Temple and Schur bounds for Cu₆ as a doubly bridged pair of triangles

All 6 sites are Cu²⁺ (s = 1/2). H = Σ J Sᵢ·Sⱼ over 8 bonds (model values, cm⁻¹):
J = 100 on 4–5
J = 44 on 1–3
J = 40 on 1–2, 4–6, 5–6
J = 20 on 2–5, 3–4
J = −20 on 2–3
Bound E(S), the lowest energy of total spin S, and find the ground state's spin.

Bounds are rounded outwards (lower ones down, upper ones up), and the squared elements w and the terms of Schur's sum are rounded up. Errors and differences come from the printed numbers.

With S(…) summing spins, H is H₀ = −20 S₂·S₃ + 40 S₁·S(2,3) + 100 S₄·S₅ + 40 S(4,5)·S₆ plus V = 4 S₁·S₃ + 20 S₂·S₅ + 20 S₃·S₄. If S(2,3), S(1,2,3), S(4,5) and S(4,5,6) have spins a, b, c and d, H₀ has Kambe's levels ε = −30 a(a+1) + 20 b(b+1) + 30 c(c+1) + 20 d(d+1) − 90. Piece by piece,
  4 S₃·S(1,4) ≥ −4×(1/2)×(1 + 1) = −4
  20 S₂·S₅ ≥ −20×(1/2)×(1/2 + 1) = −15
  16 S₃·S₄ ≥ −16×(1/2)×(1/2 + 1) = −12
Pairs in several pieces get their full J: 16 + 4 = 20 on 3–4. So V ≥ −4 − 15 − 12 = −31.

By Weyl, a sector's nth level is at least its nth ε − 31; ρ is this bound for n = 2. Its first Kambe state has ⟨H⟩ = η ≥ E, where each bond of V adds J × projection factors × the dot product of the groups it joins. V's squared elements w to other states follow from 6j symbols, and only nonzero ones are listed. Temple gives E ≥ η − Σw/(ρ − η) if η < ρ. The Schur complement gives E ≥ L if L < ρ and Σ w/(ε − 31 − L) ≤ η − L.

S = 0, 5 multiplets: (a, b, c, d) = (1, 1/2, 0, 1/2) at ε = −120, (0, 1/2, 0, 1/2) at −60, (1, 1/2, 1, 1/2) at −60, (0, 1/2, 1, 1/2) at 0, …
  η = −120 + 4×(1/2)×(−1) + 0 + 0 = −122, and ρ = −91.
  To (0, 1/2, 0, 1/2) at −60: w = 4²×3/16 = 3
  To (0, 1/2, 1, 1/2) at 0: w = (20 + 20)²×1/16 = 100
  Temple: E ≥ −122 − 103/31 ≥ −125.323.
  Schur: L = −123.179 works, as 3/32.179 + 100/92.179 ≤ 0.0933 + 1.0849 = 1.1782 ≤ 1.179.

S = 1, 9 multiplets: (a, b, c, d) = (1, 1/2, 0, 1/2) at ε = −120, (0, 1/2, 0, 1/2) at −60, (1, 1/2, 1, 1/2) at −60, (1, 3/2, 0, 1/2) at −60, …
  η = −120 + 4×(1/2)×(−1) + 0 + 0 = −122, and ρ = −91.
  To (0, 1/2, 0, 1/2) at −60: w = 4²×3/16 = 3
  To (0, 1/2, 1, 1/2) at 0: w = (20 + 20)²×1/144 < 11.112
  To (0, 1/2, 1, 3/2) at 60: w = (20 + 20)²×1/18 < 88.889
  Temple: E ≥ −122 − 103.001/31 ≥ −125.323.
  Schur: L = −122.801 works, as 3/31.801 + 11.112/91.801 + 88.889/151.801 ≤ 0.09434 + 0.12105 + 0.58557 = 0.80096 ≤ 0.801.

Diagonalization certifies −122.86665 ≤ E(0) ≤ −122.86664. Errors from that upper end, relative to η − E ≈ −122 + 122.86664 = 0.86664, with Schur and Ritz keeping the lowest Kambe states exactly:
  Weyl: ≥ −151 (3246%)
  Temple: ≥ −125.323 (283%)
  1 state: ≥ −123.179 (36%), ≤ −122 (100%)
  3 states: ≥ −123.139 (31%), ≤ −122.050 (94%)
  4 states: ≥ −122.86678 (0.016%), ≤ −122.8653 (0.15%)
With the true second level, about −81.18, in place of ρ, Temple's formula would give −122 − 103/40.82 ≈ −124.523, an error of 191%.

For other spins Weyl gives E(2) ≥ −91 from (1, 3/2, 0, 1/2), E(3) ≥ 29 from (1, 3/2, 1, 3/2). So S = 0 is lowest, by between −122.801 + 122.86664 = 0.06564 and −122 + 122.86665 = 0.86665 cm⁻¹.